One electron on the bare nuclei of pyridazine

The 10 nuclei of C₄H₄N₂ are fixed by this idealized Z-matrix, in bohr and degrees:
C1
C2 C1 2.62
C3 C2 2.61 C1 118
N4 C3 2.55 C2 122.6 C1 0
N5 N4 2.57 C3 119.4 C2 0
C6 N5 2.55 N4 119.4 C3 0
H7 C1 2.05 C2 121.2 C3 180
H8 C2 2.05 C1 121.2 C6 180
H9 C3 2.05 C2 122 C1 180
H10 C6 2.05 C1 122 C2 180
One nonrelativistic electron in ℝ³ has H = −½Δ − Σ Zᵢ/rᵢ in atomic units. We enclose the deepest levels of this ion, C₄H₄N₂⁴¹⁺.

Bounds are rounded outwards (lower ones down, upper ones up). Percentages come from the printed numbers.

Near a nucleus Z, the other 9 attract by Φ + U₁ + U₂ + …, where the multipole Uₗ has the angular mean square (Mₗrˡ)²/(2l+1), so M₁ is the field. Its 1s level should be near e = −Z²/2 − Φ. Distances are shown rounded, but all sums use them unrounded.
C1: Φ = 6/2.62 + 6/4.48 + 7/5.22 + 7/4.53 + 6/2.61 + 1/2.05 + 1/4.08 + 1/6.38 + 1/4.09 ≈ 9.949, so e ≈ −27.949. The fields, 0.88 from C6, 0.87 from C2, 0.34 from N5, 0.30 from C3 and 5 more, combine to M₁ = 1.51; M₂ = 0.514 and M₃ = 0.251.
C2: Φ = 6/2.62 + 6/2.61 + 7/4.53 + 7/5.22 + 6/4.49 + 2×1/4.08 + 1/2.05 + 1/6.38 ≈ 9.949, so e ≈ −27.949. The fields, 0.88 from C3, 0.87 from C1, 0.34 from N4, 0.30 from C6 and 5 more, combine to M₁ = 1.51; M₂ = 0.514 and M₃ = 0.251.
C3: Φ = 6/4.48 + 6/2.61 + 7/2.55 + 7/4.42 + 6/5.07 + 1/6.37 + 1/4.06 + 1/2.05 + 1/7.12 ≈ 10.180, so e ≈ −28.180. The fields, 1.1 from N4, 0.88 from C2, 0.36 from N5, 0.30 from C1 and 5 more, combine to M₁ = 1.55; M₂ = 0.572 and M₃ = 0.282.
N4: Φ = 6/5.22 + 6/4.53 + 6/2.55 + 7/2.57 + 6/4.42 + 1/7.27 + 1/6.37 + 1/3.90 + 1/6.22 ≈ 9.622, so e ≈ −34.122. The fields, 1.1 from N5, 0.92 from C3, 0.31 from C6, 0.29 from C2 and 5 more, combine to M₁ = 1.80; M₂ = 0.549 and M₃ = 0.260.
N5: Φ = 6/4.53 + 6/5.22 + 6/4.42 + 7/2.57 + 6/2.55 + 1/6.37 + 1/7.27 + 1/6.22 + 1/3.90 ≈ 9.621, so e ≈ −34.121. The fields, 1.1 from N4, 0.92 from C6, 0.31 from C3, 0.29 from C1 and 5 more, combine to M₁ = 1.80; M₂ = 0.549 and M₃ = 0.260.
C6: Φ = 6/2.61 + 6/4.49 + 6/5.07 + 7/4.42 + 7/2.55 + 1/4.06 + 1/6.37 + 1/7.12 + 1/2.05 ≈ 10.178, so e ≈ −28.178. The fields, 1.1 from N5, 0.88 from C1, 0.36 from N4, 0.30 from C2 and 5 more, combine to M₁ = 1.55; M₂ = 0.572 and M₃ = 0.282.

Cutting space into disjoint balls and their exterior, with Neumann conditions, lowers every level. For a nucleus alone in a ball of radius d, the slopes of hydrogen's regular s and p solutions at Zd give floors, in units of Z²: N (d = 0.8) has its first two levels above −0.503×49 and −0.181×49; C (d = 0.9) has its first two levels above −0.504×36 and −0.183×36; H (d = 0.6) has no level under −2.557. In N4's ball the others attract by at most Σ Z/(distance − 0.8) ≈ 6/4.42 + 6/3.73 + 6/1.75 + 7/1.77 + 6/3.62 + 1/6.47 + 1/5.57 + 1/3.10 + 1/5.42, which rounds up to 12.9. The exterior's potential is harmonic, so it is lowest on some ball's surface. For each ball, here are that attraction, the floors under its first two levels, and the floor under the potential on its surface.
ball | others | first | second | surface
C1, C2 | 14.0 | −32.2 | −20.6 | −20.7
C3, C6 | 14.4 | −32.6 | −21.0 | −21.1
N4, N5 | 12.9 | −37.6 | −21.8 | −21.7
H9 (the worst H) | 11.7 | −14.3 | – | −13.4
So at most 6 levels lie under ρ = −21.8, set by N4's second level, and the ground energy is at least −37.6, against −882 for the united atom.

With that count, Temple's lower bound lies about σ²/(−21.8 − e) under the energy of a trial function with variance σ². A plain 1s has σ² ≈ M₁²/Z² + 9M₂²/2Z⁴ + 45M₃²/Z⁶. The factor 1 + Σ Uₗ(1/(lZ²) + r/((l+1)Z)), over l ≤ L, cancels those multipoles and gains about 9M₁²/4Z⁴ + 15M₂²/2Z⁶ + 525M₃²/8Z⁸.
C1: σ² ≈ 1.51²/36 + 0.514²/288 + 0.251²/1037 ≈ 0.064, and with every remainder bounded it is at most 0.065, costing 0.065/6.15 = 0.011. Polarizing gains 0.0040 + 4.2×10⁻⁵ + 2.5×10⁻⁶, and leaves σ² ≤ 0.0014, 0.00023, 0.00015 for L = 1, 2, 3.
C2: σ² ≈ 1.51²/36 + 0.514²/288 + 0.251²/1037 ≈ 0.064, and with every remainder bounded it is at most 0.065, costing 0.065/6.15 = 0.011. Polarizing gains 0.0040 + 4.2×10⁻⁵ + 2.5×10⁻⁶, and leaves σ² ≤ 0.0014, 0.00023, 0.00015 for L = 1, 2, 3.
C3: σ² ≈ 1.55²/36 + 0.572²/288 + 0.282²/1037 ≈ 0.068, and with every remainder bounded it is at most 0.069, costing 0.069/6.38 = 0.011. Polarizing gains 0.0042 + 5.3×10⁻⁵ + 3.1×10⁻⁶, and leaves σ² ≤ 0.0016, 0.00027, 0.00017 for L = 1, 2, 3.
N4: σ² ≈ 1.80²/49 + 0.549²/534 + 0.260²/2614 ≈ 0.067, and with every remainder bounded it is at most 0.067, costing 0.067/12.3 = 0.0054. Polarizing gains 0.0030 + 1.9×10⁻⁵ + 7.7×10⁻⁷, and leaves σ² ≤ 0.00070, 0.00011, 7.2×10⁻⁵ for L = 1, 2, 3.
N5: σ² ≈ 1.80²/49 + 0.549²/534 + 0.260²/2614 ≈ 0.067, and with every remainder bounded it is at most 0.067, costing 0.067/12.3 = 0.0054. Polarizing gains 0.0030 + 1.9×10⁻⁵ + 7.7×10⁻⁷, and leaves σ² ≤ 0.00070, 0.00011, 7.2×10⁻⁵ for L = 1, 2, 3.
C6: σ² ≈ 1.55²/36 + 0.572²/288 + 0.282²/1037 ≈ 0.068, and with every remainder bounded it is at most 0.069, costing 0.069/6.38 = 0.011. Polarizing gains 0.0042 + 5.3×10⁻⁵ + 3.1×10⁻⁶, and leaves σ² ≤ 0.0016, 0.00027, 0.00017 for L = 1, 2, 3.

Lehmann's method treats the 6 functions together: if (H−λ)(H−ρ) is negative on the span of m of them, m levels lie between λ and ρ. Terms between sites are bounded by Cauchy–Schwarz. This and Ritz's upper bounds take 0.8 s of interval arithmetic. The table has each level's enclosure without polarization, its widths before rounding as L grows, and the best enclosure.
level | near | L=0 | widths at L=1, 2, 3 | best | width/Φ
1 | N4 | [−34.1271, −34.1215] | 0.0001, 5×10⁻⁵, 4×10⁻⁵ | [−34.12465, −34.12460] | 0.0005%
2 | N5 | [−34.1266, −34.1210] | 0.0001, 5×10⁻⁵, 4×10⁻⁵ | [−34.12422, −34.12416] | 0.0006%
3 | C3 | [−28.191, −28.179] | 0.0003, 5×10⁻⁵, 3×10⁻⁵ | [−28.18422, −28.18418] | 0.0004%
4 | C6 | [−28.189, −28.177] | 0.0003, 5×10⁻⁵, 3×10⁻⁵ | [−28.18217, −28.18213] | 0.0004%
5 | C1/C2 | [−27.961, −27.949] | 0.001, 0.001, 0.001 | [−27.955, −27.953] | 0.02%
6 | C1/C2 | [−27.960, −27.948] | 0.001, 0.001, 0.001 | [−27.954, −27.952] | 0.02%

C2 and C1, 2.62 apart, have an element of H − e of at most 0.002 between their functions, which limits the widths more than σ² does. Levels 5 and 6 aren't resolved, and differ by at most 0.0030. Only the rounding of the Z-matrix makes Φ differ within {C1, C2}, {C3, C6} and {N4, N5}, which symmetry would make equivalent. The C levels spread over at least 0.230, from C3 up to C1/C2. To more digits C3's e is in [−28.1799483, −28.1799482], so level 3 lies between 0.00423 and 0.00428 below it. The balls' −37.6 was 10% too low.